Bounds on He₃⁴⁺ (equilateral triangle, R = 1.25 bohr) carried over from other molecules

Two electrons move in the continuum around fixed nuclei: He(1), He(2) and He(3) form an equilateral triangle of side R, where R = 1.25. In atomic units Ĥ = h₁ + h₂ + 1/r₁₂, with h = −∇²/2 − 2/r_He(1) − 2/r_He(2) − 2/r_He(3). Energies omit the nuclear repulsion, 3·4/1.25 = 9.6. The point group is D3h, with He(1) at (0.72, 0, 0), He(2) at (−0.36, 0.63, 0) and He(3) at (−0.36, −0.63, 0). How well do certified results for other charges and sizes bound the energy E of its lowest singlet and triplet, with no new integral?

Bounds are rounded outwards (lower ones down, upper ones up), with L/κ and its weighted sum rounded down and the cost of missing charge up. Percentages come from the printed numbers.

Let another molecule have the certified lower bound L, and fit on some of these centres when enlarged κ times. Scaling gives κT − ΣZ/r + 1/r₁₂ ≥ L/κ with its charges Z, where T is the kinetic energy. Averaging over equivalent placings shares those charges out. From a library of solved molecules of comparable charge and size, a linear program picks some, with weights w that use no more repulsion than Ĥ has (Σw ≤ 1), and leave a share t = 1 − Σwκ ≥ 0 of T. If charges totalling z are missing once w is rounded down, they and tT are bounded like a hydrogenic atom, which costs z²/t for singlets and 5z²/(8t) for triplets. Then E is at least Σ wL/κ less that cost. Each row names a molecule, its charges and the centres that it is put on, and κ is the first two centres' distance here over that in the molecule (rounded up if irrational).

singlets of diatomics | L | κ | Z at He(1) | L/κ | w
Li₂⁴⁺ (3, 3) on He(1), He(2) | −13.512 | 1.25/1.25 = 1 | 2 | −13.512 | 1
weighted sum |  | 1 | 2 | −13.5120 | 1

No charge is missing, so E ≥ −13.5120.

singlets of up to three centres | L | κ | Z at He(1) | L/κ | w
Li₃⁷⁺ (3, 3, 3) on He(1), He(2), He(3) | −25.817 | 1.25/0.8 = 1.5625 | 3 | −16.523 | 0.609
Li₃⁷⁺ (3, 3, 3) on He(1), He(2), He(3) | −17.318 | 1.25/1.5 = 5/6 | 3 | −20.782 | 0.057
weighted sum |  | 0.9990625 | 1.998 | −11.2471 | 0.666

With z = 3·0.002 and t = 0.0009375, E ≥ −11.2471 − 0.0384 = −11.2855. From above, the library's best singlet trial function for this shape, that of Li₃⁷⁺ (3, 3, 3) on He(1), He(2), He(3), with κ = 1.5625, has T ≤ 9.419, 1/r₁₂ ≤ 1.662 and Σ1/r ≥ 4.099 at He(1)/He(2)/He(3), so E ≤ 9.419/1.5625² + (1.662 − 6·4.099)/1.5625 ≤ −10.818.

triplets of diatomics | L | κ | Z at He(1) | L/κ | w
Li₂⁴⁺ (3, 3) on He(1), He(2) | −12.860 | 1.25/1.25 = 1 | 2 | −12.860 | 1
weighted sum |  | 1 | 2 | −12.8600 | 1

No charge is missing, so E ≥ −12.8600.

triplets of up to three centres | L | κ | Z at He(1) | L/κ | w
Li₃⁷⁺ (3, 3, 3) on He(1), He(2), He(3) | −22.335 | 1.25/0.8 = 1.5625 | 3 | −14.295 | 0.609
Li₃⁷⁺ (3, 3, 3) on He(1), He(2), He(3) | −16.639 | 1.25/1.5 = 5/6 | 3 | −19.967 | 0.057
weighted sum |  | 0.9990625 | 1.998 | −9.8438 | 0.666

With z = 3·0.002 and t = 0.0009375, E ≥ −9.8438 − 0.0240 = −9.8678. From above, the library's best triplet trial function for this shape, that of Li₃⁷⁺ (3, 3, 3) on He(1), He(2), He(3), with κ = 1.5625, has T ≤ 12.301, 1/r₁₂ ≤ 1.151 and Σ1/r ≥ 3.976 at He(1)/He(2)/He(3), so E ≤ 12.301/1.5625² + (1.151 − 6·3.976)/1.5625 ≤ −9.492.

Solving this system directly shows the losses. In brackets is each bound's distance from the direct upper bound, relative to the ionization energy (the ion's ground energy, from a separate trial function, less this level's upper bound: −5.965 + 10.829 = 4.864 for ¹A₁′, −5.965 + 9.497 = 3.532 for ³E′):

spin | direct enclosure | direct, without electron repulsion | carried lower bounds | carried upper bound
singlet | [−10.82989136, −10.82988680] | −11.934 (23%) | −13.5120 (55%), −11.2855 (9.4%) | −10.818 (0.24%)
triplet | [−9.49771428, −9.49770602] | −10.255 (21%) | −12.8600 (95%), −9.8678 (10%) | −9.492 (0.16%)

The carried bounds alone put the triplet at least 0.9502 above the singlet.